Exactly solvable pieces for the spin-1 Heisenberg model on the deltoidal trihexagonal lattice with the diagonals of its squares, J = (1, 1, 1, 1/3)

Spins 1 sit on the infinite deltoidal trihexagonal lattice with the diagonals of its squares. Its 2D cell has six sites (A, B1 to B3, C1, C2), and B1(−1,1) is B1 shifted by (−1,1) cells. Each cell's 24 bonds form four symmetry classes:
class 1, J₁ = 1: A–B1, A–B1(−1,1), A–B2, A–B2(−1,0), A–B3, A–B3(0,1) (making a connected net)
class 2, J₂ = 1: B1–C1, B1–C2, B2–C1, B2–C2(0,1), B3–C1(−1,0), B3–C2 (making a connected net)
class 3, J₃ = 1: B1–B2, B1–B2(0,−1), B1–B3, B1–B3(1,0), B2–B3(1,0), B2–B3(0,1) (diagonals, making a connected net)
class 4, J₄ = 1/3: A–C1, A–C1(−1,0), A–C1(−1,1), A–C2, A–C2(0,1), A–C2(−1,1) (diagonals, making a connected net)
H = Σ J Sᵢ·Sⱼ counts each bond once, with ħ = 1. Bound the ground-state energy per site, e.

Decimal bounds are rounded outwards (lower ones down, upper ones up). Gaps and percentages come from the printed numbers.

Let cₖ be the mean of ⟨S·S⟩ over class k. The classes have 1, 1, 1 and 1 bonds per site, so e = c₁ + c₂ + c₃ + (1/3)c₄. An operator inequality on a small piece, averaged over its symmetry copies, constrains c₁, c₂, c₃ and c₄ in any state. Minimizing e under such constraints gives a lower bound. A piece's sites are numbered as listed, and a sum of spins shares its letter with its quantum number.

Single bonds allow −2 ≤ c₁, c₂, c₃, c₄ ≤ 1, so e ≥ −20/3, with the optimum c = (−2, −2, −2, −2).

Stars.
(a) On the three-arm star {C1, B1, B2, B3(1,0)}, K = S₂+S₃+S₄ and T = S₁+K give S₁·K = (1/2)T(T+1) − (1/2)K(K+1) − 1, with minimum −4 at (K, T) = (3, 2) (next −3 at (2, 1), then −2 at (1, 0)). Its three bonds of class 2 give 3c₂ ≥ −4, which the last optimum's −6 violates.
(b) On the six-arm star {A, B1, B2, B3, B2(−1,0), B3(0,1), B1(−1,1)}, K = S₂+…+S₇ and T = S₁+K give S₁·K = (1/2)T(T+1) − (1/2)K(K+1) − 1, with minimum −7 at (K, T) = (6, 5) (next −6 at (5, 4), then −5 at (4, 3)). Its six bonds of class 1 give 6c₁ ≥ −7, which the last optimum's −12 violates.
(c) The six-arm star {C1, A, B1, B2, A(1,0), B3(1,0), A(1,−1)} has the levels of (b). Its bonds 1–3, 1–4, 1–6 (class 2) and 1–2, 1–5, 1–7 (class 4) give 3c₂ + 3c₄ ≥ −7, which the last optimum's −12 violates.
(d) On the eight-arm star {B1, A, B2, B3, C1, C2, B2(0,−1), B3(1,0), A(1,−1)}, K = S₂+…+S₉ and T = S₁+K give S₁·K = (1/2)T(T+1) − (1/2)K(K+1) − 1, with minimum −9 at (K, T) = (8, 7) (next −8 at (7, 6), then −7 at (6, 5)). Its bonds 1–2, 1–9 (class 1), 1–5, 1–6 (class 2) and 1–3, 1–4, 1–7, 1–8 (class 3) give 2c₁ + 2c₂ + 4c₃ ≥ −9, which the last optimum's −16 violates.
By (a), (b), (c) and (d), e = (1/18)(3c₂) + (1/12)(6c₁) + (1/9)(3c₂ + 3c₄) + (1/4)(2c₁ + 2c₂ + 4c₃) ≥ −2/9 − 7/12 − 7/9 − 9/4 = −23/6, now at c = (−7/6, −4/3, −1, −1).

Simplices.
(e) On the triangle {B1, B2, B3(1,0)}, T = S₁+S₂+S₃ gives S₁·S₂ + S₁·S₃ + S₂·S₃ = (1/2)T(T+1) − 3, with minimum −3 at T = 0 (next −2 at 1, then 0 at 2). Its three bonds of class 3 give 3c₃ ≥ −3, which the last optimum's −3 just meets.
(f) The triangle {A, B1, B2} has the levels of (e). Its bonds 1–2, 1–3 (class 1) and 2–3 (class 3) give 2c₁ + c₃ ≥ −3, which the last optimum's −10/3 violates.
(g) On the tetrahedron {B1, B2, C1, B3(1,0)}, T = S₁+S₂+S₃+S₄ gives S₁·S₂ + S₁·S₃ + S₁·S₄ + S₂·S₃ + S₂·S₄ + S₃·S₄ = (1/2)T(T+1) − 4, with minimum −4 at T = 0 (next −3 at 1, then −1 at 2). Its bonds 1–3, 2–3, 3–4 (class 2) and 1–2, 1–4, 2–4 (class 3) give 3c₂ + 3c₃ ≥ −4, which the last optimum's −7 violates.
(h) The tetrahedron {A, B1, B2, C1} has the levels of (g). Its bonds 1–2, 1–3 (class 1), 2–4, 3–4 (class 2), 2–3 (class 3) and 1–4 (class 4) give 2c₁ + 2c₂ + c₃ + c₄ ≥ −4, which the last optimum's −7 violates.
By (e), (f), (g) and (h), e = (1/18)(3c₃) + (1/6)(2c₁ + c₃) + (1/9)(3c₂ + 3c₃) + (1/3)(2c₁ + 2c₂ + c₃ + c₄) ≥ −1/6 − 1/2 − 4/9 − 4/3 = −22/9, now at c = (−1, −1/3, −1, −1/3).

Complete multipartite pieces gain nothing, as c = (−1, −1/3, −1, −1/3) still satisfies all 14 inequalities kept for these pieces, which aren't listed here.

Pieces with weighted inner bonds.
(i) On the triangular bipyramid {B1, B2, C1, A, B3(1,0)}, K = S₁+S₂, L = S₄+S₅, M = S₃+L and T = K+M give 4K·M + 2S₃·L + 7S₁·S₂ = 2T(T+1) − M(M+1) − L(L+1) + (3/2)K(K+1) − 16, with minimum −21 at (K, L, M, T) = (1, 2, 1, 0), (1, 2, 2, 1) and (2, 2, 3, 1) (next −20 at (0, 2, 1, 1)). Its bonds 1–4, 2–4 (class 1), 1–3, 2–3, 3–5 (class 2), 1–2, 1–5, 2–5 (class 3) and 3–4 (class 4), counted with their weights, give 8c₁ + 10c₂ + 15c₃ + 2c₄ ≥ −21, which the last optimum's −27 violates.
(j) On the 6-site piece {B1, C1, A, B2, B3(1,0), A(1,−1)}, K = S₁+S₂, L = S₃+S₄, M = S₅+S₆, N = L+M and T = K+N give 3K·N + 3S₅·S₆ + 3S₃·S₄ + 4S₁·S₂ = (3/2)T(T+1) − (3/2)N(N+1) + (3/2)M(M+1) + (3/2)L(L+1) + (1/2)K(K+1) − 20, with minimum −20 at (K, L, M, N, T) = (0, 0, 0, 0, 0), (2, 1, 1, 2, 0), (2, 1, 2, 3, 1) and (2, 2, 2, 4, 2) (next −19 at (1, 0, 1, 1, 0) and (1, 1, 1, 2, 1)), up to swapping like groups of sites. Its four class-1, three class-2, two class-3 and two class-4 bonds, counted with their weights, give 12c₁ + 10c₂ + 6c₃ + 6c₄ ≥ −20, which the last optimum's −70/3 violates.
(k) On the three-triangle windmill {A, B1, B3, B2, B3(0,1), B2(−1,0), B1(−1,1)}, K = S₂+S₃, L = S₄+S₅, M = S₆+S₇, N = K+L+M and T = S₁+N give 2S₁·N + S₆·S₇ + S₄·S₅ + S₂·S₃ = T(T+1) − N(N+1) + (1/2)M(M+1) + (1/2)L(L+1) + (1/2)K(K+1) − 8, with minimum −11 at (K, L, M, N, T) = (1, 1, 1, 3, 2), (1, 1, 2, 4, 3), (1, 2, 2, 5, 4) and (2, 2, 2, 6, 5) (next −10), up to swapping like groups of sites. Its bonds 1–2, 1–3, 1–4, 1–5, 1–6, 1–7 (class 1) and 2–3, 4–5, 6–7 (class 3), counted with their weights, give 12c₁ + 3c₃ ≥ −11, which the last optimum's −15 violates.
(l) On the 7-site piece {B1, B2, C1, B3(1,0), B3, C2, B2(0,−1)}, K = S₂+S₃+S₄, L = S₅+S₆+S₇, M = K+L and T = S₁+M give 2S₁·M + S₅·S₆ + S₅·S₇ + S₆·S₇ + S₂·S₃ + S₂·S₄ + S₃·S₄ = T(T+1) − M(M+1) + (1/2)L(L+1) + (1/2)K(K+1) − 8, with minimum −10 at (K, L, M, T) = (1, 1, 2, 1), (1, 2, 3, 2) and (2, 2, 4, 3) (next −9), up to swapping like groups of sites. Its six class-2 and six class-3 bonds, counted with their weights, give 8c₂ + 10c₃ ≥ −10, which the last optimum's −38/3 violates.
By (i), (j), (k) and (l), e = (1/132)(8c₁ + 10c₂ + 15c₃ + 2c₄) + (7/132)(12c₁ + 10c₂ + 6c₃ + 6c₄) + (5/198)(12c₁ + 3c₃) + (13/264)(8c₂ + 10c₃) ≥ −7/44 − 35/33 − 5/18 − 65/132 = −197/99, now at c = (−25/33, −5/11, −7/11, −14/33).

Trial states give upper bounds.
Point the spins in a plane, with A at 0°, B1 at 90°, B2 at 255°, B3 at 255°, C1 at 210°, C2 at 210°, and turn them by 120° and 240° per cell along the two axes. Then c₁ = (1/6)cos 90° + (1/3)cos 105° + (1/3)cos 135° + (1/6)cos 150°, c₂ = (1/3)cos 45° + (1/3)cos 120° + (1/3)cos 165°, c₃ = (1/3)cos 75° + (1/3)cos 120° + (1/3)cos 165° and c₄ = (1/3)cos 30° + (1/3)cos 90° + (1/3)cos 150°, so e ≤ −1.1216.
Put B2, B3 and C2 down and A, B1 and C1 up, reversing with each step along the second axis. Then 4 of 6, 4 of 6, 4 of 6 and 2 of 6 bonds are antiparallel, so c = (−1/3, −1/3, −1/3, 1/3) and e ≤ −8/9 < −0.8888.
On each antiparallel bond of class 1, 2 or 3, with i up and j down, now apply exp(−2iθ SˣᵢSʸⱼ), and write s = sin θ, u = cos θ. These gates commute, and a partner of spin S shortens a site's mean spin by u^(2S). Summing 2S over a site's partners gives m = 8 (A), 10 (B1, B3), 12 (B2) and 4 (C1, C2). With g = uᵐ⁻¹, a gated bond's ⟨S·S⟩ is multiplied by gᵢgⱼ + s(gᵢ + gⱼ), and any other's by u^(2S) for each partner that its ends don't share:
  c₁ = (1/3)u¹⁰ − (1/3)u¹⁶ − (1/3)u¹⁸ − (2/3)su⁷ − (1/3)su⁹ − (1/3)su¹¹
  c₂ = (1/3)u⁶ − (1/3)u¹² − (1/3)u¹⁴ − (2/3)su³ − (1/3)su⁹ − (1/3)su¹¹
  c₃ = (1/3)u¹⁰ − (1/3)u¹⁸ − (1/3)u²⁰ − su⁹ − (1/3)su¹¹
  c₄ = (1/3)u⁴ + (1/3)u⁸ − (1/3)u¹²
At s = 0.15, c ≈ (−0.4336, −0.4496, −0.4191, 0.3320) and e ≤ −1.1916.
Or isolate the tetrahedron {B1, B2, A, C1} and the bond {B3, C2}, repeated in every cell. Rotation-averaged ground states make all other bonds vanish. On {B1, B2, A, C1}, K = S₃+S₄ and T = S₁+S₂+K give S₁·S₂ + S₁·K + S₂·K + (1/3)S₃·S₄ = (1/2)T(T+1) − (1/3)K(K+1) − 8/3, with minimum −14/3 at (K, T) = (2, 0). So e ≤ (−14/3 − 2)/6 = −10/9 < −1.1111.

Each row keeps the pieces above it, except in the last column. Gaps run from the exact fractions above to the −1.1916 of the gated state, relative to its magnitude.
pieces added | inequalities kept for these pieces (the strongest for each left side) | e ≥ | gap | e ≥ from these and single bonds
single bonds | 8 | −6.6667 | 459% | −6.6667
stars | 29 | −3.8334 | 222% | −3.8334
simplices | 6 | −2.4445 | 105% | −2.4445
complete multipartite pieces | 14 | −2.4445 | 105% | −4.3334
pieces with weighted inner bonds | 563 | −1.9899 | 67% | −1.9899
The last column also rests on:
  2c₁ + 2c₂ + 2c₃ ≥ −8, from equal weights on the complete bipartite graph of 2 + 3 sites {B1, B2, A, C1, B3(1,0)}
  2c₁ + 2c₂ + 2c₃ + 2c₄ ≥ −10, from equal weights on the complete bipartite graph of 2 + 4 sites {A, B1, B2, B3, C1, C2}
  for complete multipartite pieces, e = (1/3)(2c₁ + 2c₂ + 2c₃) + (1/6)(2c₁ + 2c₂ + 2c₃ + 2c₄) ≥ −8/3 − 5/3 = −13/3
Of the inequalities kept in all rows together, 598 aren't printed above, as no bound in the table needs them.

So −1.9899 ≤ e ≤ −1.1916. The gated state leaves slack 7.4127 in (i), 9.7782 in (j), 4.5395 in (k) and 2.2122 in (l). Multiplied by 1/132, 7/132, 5/198 and 13/264, that is 7%, 65%, 14% and 14% of the gap of 0.7983. With e ≤ −1.1916, single bonds and the lettered inequalities force −1.167 ≤ c₁ ≤ 0.542; c₂ ≥ −1.334; c₃ ≥ −1.000.